Ring puckering of maleimide

Let x measure the puckering of the five-membered ring in maleimide (SMILES O=C1C=CC(=O)N1), as mass-weighted distance from planarity along a relaxed path, in units of 1.2 √u Å. In cm⁻¹, on the whole line,

H = −11.7 d²/dx² + V, V = 488.8x² + 31.6x⁴.

V was fitted to MP2/def2-TZVP energies for |x| ≤ 1.3 (rms error 1 cm⁻¹); the rounded numbers define H. Bound the lowest even and odd levels, E₀ and E₁, and their difference δ. All claims are about this model, not about experiment.

Bounds, including derived ones and any figure marked "at most", are rounded outwards (lower ones down, upper ones up). Widths, ratios and the percentage come from the printed numbers.

V has a single minimum, at x = 0, with harmonic quantum 151.2. A tangent to V as a function of x² is an oscillator that lies under it:

V ≈ −0.2022 + 493.856x² + 31.6(x² − 0.08)².

Dropping the last term gives E₀ ≥ 75.811, from −0.2022 + √(11.7·493.856). That falls short of the best upper bound below by 0.49% of the zero-point energy, 76.18. The tangent at x² = 0.2 gives E₁ ≥ 228.522, from −1.2640 + 3√(11.7·501.44).

Bazley and Fox keep part of what was dropped: R² ≥ RPR for any projector P. For that take

V = −21.24784 + 540.624x² + 31.6(x² − 0.82)².

Its oscillator has states |n⟩ at −21.24784 + 79.5318(2n + 1), and R = x² − 0.82 has ⟨n|R|n⟩ = 0.07356(2n + 1) − 0.82 and ⟨n + 2|R|n⟩ = 0.07356√((n + 1)(n + 2)). The rest of V is 31.6R². With P on the first N states of a given parity, only finitely many levels move. For N = 1, R|0⟩ = −0.7464|0⟩ + 0.104|2⟩, so the even block is

[75.891, −2.454; −2.454, 376.753],

with lowest eigenvalue at least 75.870; the first unmoved even level is 694.5. The smaller of the two bounds E₀, and is already above the tangent bound. Upper ends in the table are Ritz values in the same N + 1 states.

N | E₀ | E₁ | δ | width/final δ | time
1 | [75.87, 76.19] | [228.66, 229.64] | [152.4, 153.8] | 0.0091 | 7 ms
2 | [76.18115, 76.18154] | [229.6331, 229.6342] | [153.4515, 153.4531] | 1.0×10⁻⁵ | 8 ms
3 | [76.1815279, 76.1815361] | [229.634054, 229.634117] | [153.45251, 153.45259] | 5.2×10⁻⁷ | 9 ms
4 | [76.181536002, 76.181536018] | [229.634115777, 229.634115821] | [153.45257, 153.45258] | 6.5×10⁻⁸ | 9 ms

The two brackets separate at N = 1. At N = 2 the lower bound on E₀ is off by at most 0.00039 and the upper one by at most 4.0×10⁻⁶. The last row also gives E₂ in [385.22412, 385.22439] and E₃ in [542.87276, 542.87351]. So the fundamental of maleimide is 1.015 times the harmonic one, and the next spacing, in [155.59000, 155.59028], is provably larger than δ.

With the same V and other masses, and R chosen afresh for each:

change | kinetic coefficient | N | E₀ | δ | lower end/153.45257
D for H throughout | 11.6 | 4 | [75.8529, 75.8530] | [152.78, 152.79] | 0.996
T for H throughout | 11.5 | 4 | [75.5229, 75.5230] | [152.11, 152.12] | 0.991

Gaps and ratios use the printed bounds unless stated. Intermediate decimals and uncertified values are each rounded from full precision. The final bounds are the row N = 4, and the worked block is the row N = 1.